The low levels of He₂H₇¹⁰⁺ as a heptagonal umbrella

Nucleus 1 (charge 2) is at (0,0,0); nuclei 2–8 (charge 1) are at height z = −0.8, 2.3 from the z axis, at azimuths 0°, 360/7°, …, 2160/7°; nucleus 9 (charge 2) is at (0,0,1.2). They are held fixed. An electron in ℝ³, at distances r₁, …, r₉ from them, has H = −½Δ − 2/r₁ − 1/r₂ − … − 1/r₈ − 2/r₉ in atomic units. Which levels lie below −3.38, and in what order?

Bounds are rounded outwards (lower ones down, upper ones up). Gaps come from the printed bounds.

The point group C₇v makes the sites within {2–8} equivalent. Its 5 symmetry sectors are named here by a function that belongs to each, about the centroid, (s) being the invariant one and φ the azimuth; (x,y), (xy) and (cos 3φ) are 2-fold. The second level of (s) is called 2(s). One s orbital on each of the 9 sites spans 3×(s), (x,y), (xy) and (cos 3φ), and the 27 p orbitals span 4×(s), 5×(x,y), 3×(xy), 3×(cos 3φ) and (sin 7φ).

The table gives the distances Rᵢⱼ and, from their unrounded values, the potential of the other charges Zⱼ and ⟨H⟩ (rounded up) in each nucleus's own 1s orbital.
site | to 1 | to 2–8 | to 9 | Σ Zⱼ/Rᵢⱼ | 1s energy
1 | – | 2.44 (×7) | 1.2 | 4.54 | −6.49
2 | 2.44 | 1.996 (×2), 3.60 (×2), 4.48 (×2) | 3.05 | 3.48 | −3.89
9 | 1.2 | 3.05 (×7) | – | 3.96 | −5.91

By Birman–Schwinger, the levels below −(2.6)²/2 are as many as the eigenvalues above 2.6 of Σ ZᵢPᵢₙ/n, where Zᵢ is site i's charge and Pᵢₙ projects on its shell n of Sturmians (hydrogen orbitals with exponent 2.6) in the inner product of −½Δ + 3.38. Past shell N, replacing 1/n by 0 can only lower that count, and by 1/(N+1) only raise it. The larger count is finite once 11/(N+1) < 2.6, from N = 4 on. Interval arithmetic gives these numbers of levels in each sector, and of states in all:
N | (s) | (x,y) | (xy) | others | states | time
2 | ≥1 | ≥0 | ≥0 | ≥0 | ≥1 | 7 ms
3 | ≥1 | ≥0 | ≥0 | ≥0 | ≥1 | 7 ms
4 | 2–8 | 0–5 | 0–3 | 0–2 | 2–28 | 20 ms
6 | 3–5 | 1–2 | 0–1 | 0–1 | 5–13 | 50 ms
8 | 4 | 2 | 1 | 0 | 10 | 0.1 s
So exactly 10 states, not counting spin, lie below −3.38.

Moving the exponent from 2.6 until a count changes encloses each level E.
level | N=4 (0.1 s) | N=8 (0.3 s) | N=13 (5.6 s) | functions | last gap/(−E)
1(s) | [−8.04, −4.84] | [−6.82, −6.54] | [−6.734, −6.669] | 679 | 1%
2(s) | [−7.33, −3.46] | [−5.53, −5.01] | [−5.37, −5.25] | 679 | 2%
3(s) | [−5.08, −2.77] | [−4.42, −4.22] | [−4.367, −4.331] | 679 | 0.8%
4(s) | [−4.65, −2.27] | [−3.69, −3.53] | [−3.642, −3.614] | 679 | 0.8%
1(x,y) | [−5.02, −3.24] | [−4.514, −4.470] | [−4.5031, −4.4971] | 1061 | 0.1%
2(x,y) | [−4.65, −2.12] | [−3.73, −3.59] | [−3.699, −3.684] | 1061 | 0.4%
1(xy) | [−4.70, −2.39] | [−3.83, −3.71] | [−3.799, −3.784] | 1045 | 0.4%
Of 14 pairs of levels in different sectors, these columns order 2, 12 and 14. N = 13 proves 1(s) < 2(s) < 1(x,y) < 3(s) < 1(xy) < 2(x,y) < 4(s).

The first excitation, to 2(s), costs between 1.29 and 1.49.

With all lengths times 0.5, N = 13 gives 1(s) in [−10.808, −10.787], 2(s) in [−7.665, −7.643], 1(x,y) in [−7.3813, −7.3764], 3(s) in [−6.215, −6.193], 1(xy) in [−5.5611, −5.5534], 2(x,y) in [−5.0721, −5.0680] and 4(s) in [−5.083, −5.069]. These enclosures don't show that any pair changes order.